Finite-size gap criteria for a qutrit chain with a matrix-product ground state

On an infinite chain with the states |0⟩, |1⟩, |2⟩, Ω has amplitudes ⋯A(s₁)A(s₂)⋯, where
A(0) = [[1,−1], [−2,1]]
A(1) = [[1,0], [1,−1]]
A(2) = [[2,1], [−1,0]]
In H = Σhᵢ, each h projects 2 adjacent sites on the kernel of their density matrix in Ω. Bound the bulk gap Δ.

All bounds are rounded outwards (lower ones down, upper ones up). The percentage width comes from the printed bounds, as does the percentage after “at least”, which is rounded down.

The entries of A(s₁)A(s₂) give the 2-site states that occur in Ω:
(1,1): 3|00⟩ + 3|02⟩ + |10⟩ + |11⟩ + 2|12⟩ + 3|21⟩ + 3|22⟩
(1,2): −2|00⟩ + |01⟩ + |02⟩ − |10⟩ + |12⟩ − |20⟩ − |21⟩ + 2|22⟩
(2,1): −4|00⟩ − |01⟩ − 5|02⟩ + 3|10⟩ + 3|12⟩ − |20⟩ − |21⟩ − 2|22⟩
(2,2): 3|00⟩ − |01⟩ − 2|02⟩ − 2|10⟩ + |11⟩ + |12⟩ + |20⟩ − |22⟩
They span 4 of 9 dimensions. Products of length 2 span all 2×2 matrices and 3 sites have exactly 4 zero-energy states. So on any longer stretch those differ only by their end indices, and Ω is the infinite chain's only one. The range of h is the orthogonal complement, spanned by these vectors:
|00⟩ + |01⟩ − |02⟩ + |10⟩ + |11⟩ − |12⟩ − |20⟩ − |21⟩ + |22⟩
|00⟩ − |01⟩ + |10⟩ − |11⟩ − 2|21⟩ + |22⟩
|00⟩ + |01⟩ + |02⟩ + |10⟩ + |12⟩ − 2|21⟩ − |22⟩
|01⟩ − 2|11⟩ + |12⟩ + 2|20⟩
|00⟩ + |01⟩ − 3|20⟩ − |22⟩

H² is H plus anticommutators, and only those of overlapping terms can be negative. Projectors obey {h₁,h₂} ≥ −c(h₁ + h₂), where c² is the largest eigenvalue x < 1 of h₁h₂. Its distinct blocks with such an x above 0:
On the 27 states connected to |000⟩ h₁ and h₂ have ranks 15 and 15; x = 0.522
So c ≤ 0.723: H² ≥ (1 − 2c)H has coefficient −0.446 and fails.

Finite-size criteria. Let εₘ be the least nonzero level of m consecutive terms. Here ε₅ ≥ 0.3468, so for weights wⱼ the translates of (Σwⱼhⱼ)² sum to at least ε₅(Σwⱼ)²H/5, by Cauchy–Schwarz. That sum counts the products of terms n apart with weight qₙ = Σwⱼwⱼ₊ₙ. Compared with q₁H², it lacks only products of commuting terms, which are ≥ 0, and h² = h bounds its excess.
Knabe's flat weights: w = (1, 1, 1, 1, 1), q = (5, 4, 3, 2, 1), so 4H² + H ≥ (5²/5)·0.3468H, and Δ ≥ 0.1835.
Gosset and Mozgunov's j(m + 1 − j): w = (5, 8, 9, 8, 5), q = (259, 224, 154, 80, 25), so 224H² + 35H ≥ (35²/5)·0.3468H, and Δ ≥ 0.223.

The transfer map E(X) = ΣA(s)XA(s)ᵀ is [[6,1,1,2], [−3,0,1,−1], [−3,1,0,−1], [6,−3,−3,2]] on X₁₁,X₁₂,X₂₁,X₂₂. From (x + 1)x(x − 1)(x − 8) = 0 its top eigenvalue is λ = 8, with left eigenvector L = diag(3, 1) and right R = [[3,−2], [−2,5]]. The next in modulus is 1, so the correlation length is 0.481.

One site has density matrix [[61,−2,17], [−2,21,7], [17,7,30]]/112. A single mode Σₓe^(ikx)(Oₓ − ⟨O⟩)Ω is orthogonal to Ω, so Δ is at most its energy f/S, where f and S are the Fourier sums over all x of ⟨O₀†HOₓ⟩ and of the connected Cₓ = ⟨O₀†Oₓ⟩. Cₓ and S come from unrounded values:
O | ⟨O⟩ | C₀, C₁, C₂ | f | k | S | Δ ≤
|0⟩⟨0| | 61/112 | 0.248, 0.0985, 145/6272 | 0.240 + 0.120 cos k | 0 | 0.498 | 0.723
|0⟩⟨1| | −1/56 | 587/3136, −1/49, 47/6272 | 0.216 − 0.0297 cos k | π | 0.244 | 1.01
|0⟩⟨2| | 17/112 | 0.245, −93/12544, −85/6272 | 0.264 + 0.0388 cos k | 2π/3 | 0.262 | 0.934
|1⟩⟨0| | −1/56 | 0.544, −1/49, 47/6272 | 0.620 − 0.0196 cos k | π | 0.601 | 1.07
|1⟩⟨1| | 3/16 | 39/256, −5/256, 0 | 0.170 − 0.0296 cos k | π | 49/256 | 1.05
|1⟩⟨2| | 1/16 | 473/1792, 45/1792, 1/896 | 0.389 + 0.0484 cos k | 0 | 0.317 | 1.38
|2⟩⟨0| | 17/112 | 0.522, −93/12544, −85/6272 | 0.600 + 0.0120 cos k | π/2 | 0.548 | 1.10
|2⟩⟨1| | 1/16 | 47/256, 45/1792, 1/896 | 0.241 + 0.0356 cos k | 0 | 0.237 | 1.17
|2⟩⟨2| | 15/56 | 615/3136, 3/196, 5/6272 | 0.1922 − 0.02684 cos k | 0 | 0.2285 | 0.724
Optimizing a plane wave of one tensor B that replaces the A's on 1, 2, 3, 4, 5 sites (8, 24, 72, 216, 648 parameters, 2 s) gives Δ ≤ 0.4058, 0.404310, 0.404281, 0.404280, 0.404280 at k = 0.

The lower bounds from each length follow. A semidefinite program also finds a γ for which H² − γH splits into positive m-term pieces and positive distant products, so Δ ≥ γ.
m | largest matrix | εₘ ≥ | Knabe | Gosset–Mozgunov | unknowns in the program | γ | seconds
2 | 27 | 0.2772 | none | none | 15 | 0.357 | 0.02
3 | 81 | 0.3365 | 0.00475 | 0.0506 | 276 | 0.40380 | 0.1
4 | 243 | 0.3448 | 0.1264 | 0.172 | 3003 | 0.404271 | 9
5 | 729 | 0.3468 | 0.1835 | 0.223 | – | not run | 0.5

So 0.404271 ≤ Δ ≤ 0.404280, a width of 0.0022% of the upper bound. The level ε₅ ≤ 0.3469, with ≈0, 1, 3, 50, 46% of its energy on successive terms, lies at least 14% below Δ: the ends put it inside the bulk gap.

Multiplying A(2) by t and rebuilding h gives these brackets, from γ on 3 terms and B on 4 sites:
t | correlation length | Δ
1/3 | 0.832 | 0.180 to 0.181
1/2 | 0.761 | 0.292 to 0.294
1 | 0.481 | 0.403 to 0.405
2 | 0.865 | 0.258 to 0.280
3 | 1.04 | 0.115 to 0.158